Bottom of the lowest band, from local energies, in a square lattice with plane group p4mm

A particle in the infinite continuum has H = −∇² + V, where

V = −0.2 C₁ + 0.1 C₂ − 0.2 C₃
C₁ = cos x + cos y
C₂ = cos 2x + cos 2y
C₃ = cos 2x cos 2y

Lengths are in units of a/2π and energies of (2πħ/a)²/2m, for a square of side a. Reciprocal vectors G = (h, j) have integer entries, and |G|² = h² + j². Bound the least energy E₀, which is measured from V's mean.

Bounds are rounded outwards (lower ones down, upper ones up). Percentages come from the printed numbers.

Term by term V ≥ −(0.2×2 + 0.1×2 + 0.2×1) = −0.8, and subdividing the cell proves V ≥ v = −0.435. To improve on E₀ ≥ −0.435, write H = (∇ + ∇S)†·(∇ + ∇S) + ε, with S real and periodic. Here ε = V + ∇²S − |∇S|² is the local energy of exp(−S). The first term is nonnegative and annihilates exp(−S), so min ε ≤ E₀ ≤ max ε (Barta).

Build S from C₁, C₂ and C₃. Each symmetrized wave C below has −∇²C = tC, so its coefficient in ∇Cᵢ·∇Cⱼ is that in CᵢCⱼ times (tᵢ + tⱼ − t)/2.

wave | t | size at most
C₁ | 1 | 2
C₂ | 4 | 2
C₃ | 8 | 1
C₄ = cos x cos y | 2 | 1
C₅ = cos 2x cos y + cos x cos 2y | 5 | 2
C₆ = cos 3x + cos 3y | 9 | 2
C₇ = cos 3x cos 2y + cos 2x cos 3y | 13 | 2
C₈ = cos 4x + cos 4y | 16 | 2
C₉ = cos 4x cos 2y + cos 2x cos 4y | 20 | 2
C₁₀ = cos 4x cos 4y | 32 | 1

C₁² = 1 + 2 C₄ + (1/2) C₂, so |∇C₁|² = 1 − (1/2) C₂
C₁C₂ = (1/2) C₁ + C₅ + (1/2) C₆, so ∇C₁·∇C₂ = C₁ − C₆
C₁C₃ = (1/2) C₅ + (1/2) C₇, so ∇C₁·∇C₃ = C₅ − C₇
C₂² = 1 + 2 C₃ + (1/2) C₈, so |∇C₂|² = 4 − 2 C₈
C₂C₃ = (1/2) C₂ + (1/2) C₉, so ∇C₂·∇C₃ = 2 C₂ − 2 C₉
C₃² = 1/4 + (1/4) C₈ + (1/4) C₁₀, so |∇C₃|² = 2 − 2 C₁₀

For S = s₁C₁ + s₂C₂ + s₃C₃, ε has mean −s₁² − 4 s₂² − 2 s₃², and its terms include C₁ times −0.2 − s₁ − 2 s₁s₂, C₂ times 0.1 − 4 s₂ + 0.5 s₁² − 4 s₂s₃ and C₃ times −0.2 − 8 s₃.

The coefficients −0.2, 0.025 and −0.025 would make ∇²S cancel V. Tuned for a term-by-term estimate, S = −0.19 C₁ + 0.03 C₂ − 0.025 C₃ gives
ε = −0.04095 + 0.0014 C₁ + 0.00105 C₂ − 0.0095 C₅ − 0.0114 C₆ + 0.0095 C₇ + 0.0018 C₈ − 0.003 C₉ + 0.00125 C₁₀.
The waves add up to at most 0.07655 in size, so E₀ ≥ −0.1175.

Tuned for the true minimum, S = −0.18 C₁ + 0.029 C₂ − 0.026 C₃ gives
ε = −0.037116 − 0.00956 C₁ + 0.003216 C₂ + 0.008 C₃ − 0.00936 C₅ − 0.01044 C₆ + 0.00936 C₇ + 0.001682 C₈ − 0.003016 C₉ + 0.001352 C₁₀.
At (0, 0), ε ≈ −0.0640, and subdivision proves −0.0681 ≤ ε ≤ 0.017 everywhere.

Since min ε is concave in S, it can be maximized numerically, and then proved by subdivision. The listed waves join S in order of their terms' sizes in the last ε above. The shortfall is measured from the upper end of −0.04035181 ≤ E₀ ≤ −0.04035180, which Ritz's method and a Schur complement give in 493 fully symmetric functions (the ground state is positive, so it has that symmetry).

waves in S | rounded coefficients of C₁, C₂, C₃ | E₀ ≥ | relative shortfall | time
C₁, C₂ and C₃ | −0.18, 0.029, −0.026 | −0.0664 | 65% | 24 ms
+ C₅, C₆ | −0.19, 0.029, −0.024 | −0.0515 | 28% | 38 ms
+ C₇, C₈, C₉ | −0.19, 0.030, −0.025 | −0.0424 | 5.1% | 69 ms
+ C₄, C₁₀ | −0.19, 0.030, −0.025 | −0.04134 | 2.4% | 0.1 s
+ 10 more from the previous row's ε | −0.19, 0.030, −0.025 | −0.040404 | 0.13% | 0.4 s
+ 20 more from the previous row's ε | −0.19, 0.030, −0.025 | −0.04035227 | 0.0012% | 1.0 s

Second-order perturbation theory gives −0.2²×1/1 − 0.1²×1/4 − 0.2²×(1/4)/8 ≈ −0.04375, which is provably too low, by about 8.4% of |E₀|.

Scale V by λ, and compare the first row's bound and relative shortfall with those of the Schur complement on the 6 functions of least t, which lowers λV among the rest to a floor proved afresh for each λ. Barta's bounds use the unrounded coefficients.

λ | E₀ at most | floor of λV | rounded coefficients in S | Barta | Schur
1 | −0.04035180 | −0.435 | −0.18, 0.029, −0.026 | −0.0664 (65%) | −0.0403530 (0.0030%)
4 | −0.47893 | −1.74 | −0.43, 0.078, −0.094 | −0.659 (38%) | −0.47942 (0.10%)
16 | −3.461 | −6.95 | −0.74, 0.15, −0.30 | −3.91 (13%) | −3.516 (1.6%)

The Schur bound is the higher at each of these depths.